The Ising ferromagnet in a field on a three-dimensional net with coordination 2, 4 and 6, from its Lee–Yang zeros

The infinite net has sites A to E in each cell (r₁,r₂,r₃). The bonds are A–B(0,1,0), A–C, A–D, A–E(0,1,−1), B–E, C–D, C–D(−1,0,0), C–E, D–E, E–E(0,0,1) and their translates, where a bare letter means cell 0. Relative to all spins up, each bond of unlike spins has weight u = e^(−2βJ) = 3/5, and each down spin z = e^(−2βh) = 2/3. Bound p = lim (ln Z)/N per site.

Bounds, including that on the zeros' angle, are rounded outwards (lower ones down, upper ones up). Gaps come from the printed numbers.

By Lee and Yang all zeros lie at z = e^(iθ), so p is the mean of g(x) = ½ ln(1/9 + (2/3)x) over x = 2 − 2cos θ in [0, 4], and g's derivatives alternate in sign. The cluster expansion p = Σ bₖzᵏ gives cₖ = ⟨cos kθ⟩ = −k bₖ, and then ⟨x⟩ = 2 − 2c₁, ⟨x²⟩ = 6 − 8c₁ + 2c₂, and so on.

A cell has one site of coordination 2, three sites of coordination 4 and one site of coordination 6, ten bonds, two triangles and two four-rings. Expanding the density of down spins on Weitz's tree of self-avoiding walks gives, per cell of five sites:
5b₁ = u² + 3u⁴ + u⁶, so c₁ ≈ −0.1591
5b₂ = (1/2)u⁴ + 4u⁶ − (7/2)u⁸ − 2u¹⁰ − (3/2)u¹², so c₂ ≈ −0.07091
5b₃ = (7/3)u⁶ + 5u⁸ − 15u¹⁰ − u¹² + 2u¹⁴ + 5u¹⁶ + (10/3)u¹⁸, so c₃ ≈ −0.06197
5b₄ = u⁶ + (17/4)u⁸ + 6u¹⁰ − 56u¹² + 40u¹⁴ + (9/4)u¹⁶ + 32u¹⁸ − 7u²⁰ − 15u²² − (35/4)u²⁴, so c₄ ≈ −0.05372
5b₅ = 3u⁸ + (71/5)u¹⁰ − 25u¹² − 130u¹⁴ + 212u¹⁶ − 24u¹⁸ + (453/5)u²⁰ − 115u²² − 129u²⁴ + 30u²⁶ + 49u²⁸ + (126/5)u³⁰, so c₅ ≈ −0.03860
5b₆ = u⁸ + 13u¹⁰ + (103/6)u¹² − 138u¹⁴ − (519/2)u¹⁶ + (2884/3)u¹⁸ − (1013/2)u²⁰ + 454u²² − (6925/6)u²⁴ − 111u²⁶ + 606u²⁸ + (1480/3)u³⁰ − (265/2)u³² − 168u³⁴ − 77u³⁶, so c₆ ≈ −0.03758
The next cₖ are about −0.0299, −0.0259, −0.0219, −0.0177.

For k = 0, 1, …, the moments mₖ = ⟨xᵏ⟩ begin 1, 181108/78125, then about 7.13091, 24.0457, 84.7313, 306.380. The means of (4 − x)xᵏ begin 131392/78125, then about 2.14182, 4.47789, 11.4517, 32.5454. These means, and the rules and series below, use the unrounded cₖ.

A Gauss, Radau or Lobatto rule replaces the spectrum by a few weighted nodes with the same moments up to order K, fixing none, one or both ends of x's range as nodes. The others are the roots of a polynomial that is orthogonal under the weight which vanishes at those ends. The rule integrates a Hermite interpolant of g, whose remainder has one sign, so rules with a node at 0 give lower bounds and the others upper bounds.
K = 1: Lobatto gives 0.4205 g(0) + 0.5795 g(4) ≈ −0.462 + 0.296, so p ≥ −0.166.
   Gauss gives g(2.318), so p ≤ 0.253.
K = 2: Radau gives 0.2464 g(0) + 0.7536 g(3.076) ≈ −0.2707 + 0.2905, so p ≥ 0.019.
   Radau gives 0.61685 g(1.2735) + 0.38315 g(4) ≈ −0.0126 + 0.1957, so p ≤ 0.184.
K = 3: Lobatto gives 0.16434 g(0) + 0.536559 g(2.09069) + 0.2991 g(4) ≈ −0.18055 + 0.10965 + 0.15279, so p ≥ 0.081.
   Gauss, from the roots of x² − 4.2773x + 2.7847, gives 0.4329 g(0.8011) + 0.5671 g(3.476) ≈ −0.095 + 0.252, so p ≤ 0.157.
K = 4: Radau, from the roots of x² − 5.1005x + 5.3168, gives 0.1173 g(0) + 0.41050 g(1.4608) + 0.47216 g(3.6397) ≈ −0.1289 + 0.0167 + 0.2198, so p ≥ 0.107.
   Radau, from the roots of x² − 3.2847x + 1.5206, gives 0.32734 g(0.55759) + 0.43601 g(2.7271) + 0.23665 g(4) ≈ −0.119 + 0.143 + 0.121, so p ≤ 0.145.

Gaps are relative to the last row's midpoint, p ≈ 0.132, and K = 9 is skipped.
K | p ≥ | p ≤ | gap/p
5 | 0.119 | 0.140 | 16%
6 | 0.125 | 0.137 | 9.1%
7 | 0.1286 | 0.1347 | 4.6%
8 | 0.1303 | 0.1338 | 2.7%
10 | 0.1318 | 0.1331 | 0.98%
These rules and 10 exact moments took 4 s. Up to K = 1 the lower rules don't beat the trivial p ≥ 0. The cluster expansion begins with about 0.1061 + 0.01576 + 0.006121 + 0.002653 ≈ 0.1306. Over a range of z, K = 8 gives:
z | p ≥ | p ≤
1/10 | 0.016285 | 0.016286
1/4 | 0.042373 | 0.042374
1/2 | 0.09204 | 0.09235
2/3 | 0.1303 | 0.1338
3/4 | 0.1501 | 0.1591
9/10 | 0.175 | 0.216

The magnetization is M = ⟨(5/9)/(1/9 + (2/3)x)⟩. That function's derivatives have the opposite signs, so the K = 10 rules swap sides and give 0.635 ≤ M ≤ 0.659. The lowest node of the upper rule for p, x = 0.1649, proves that zeros come within 0.409 radians of z = 1.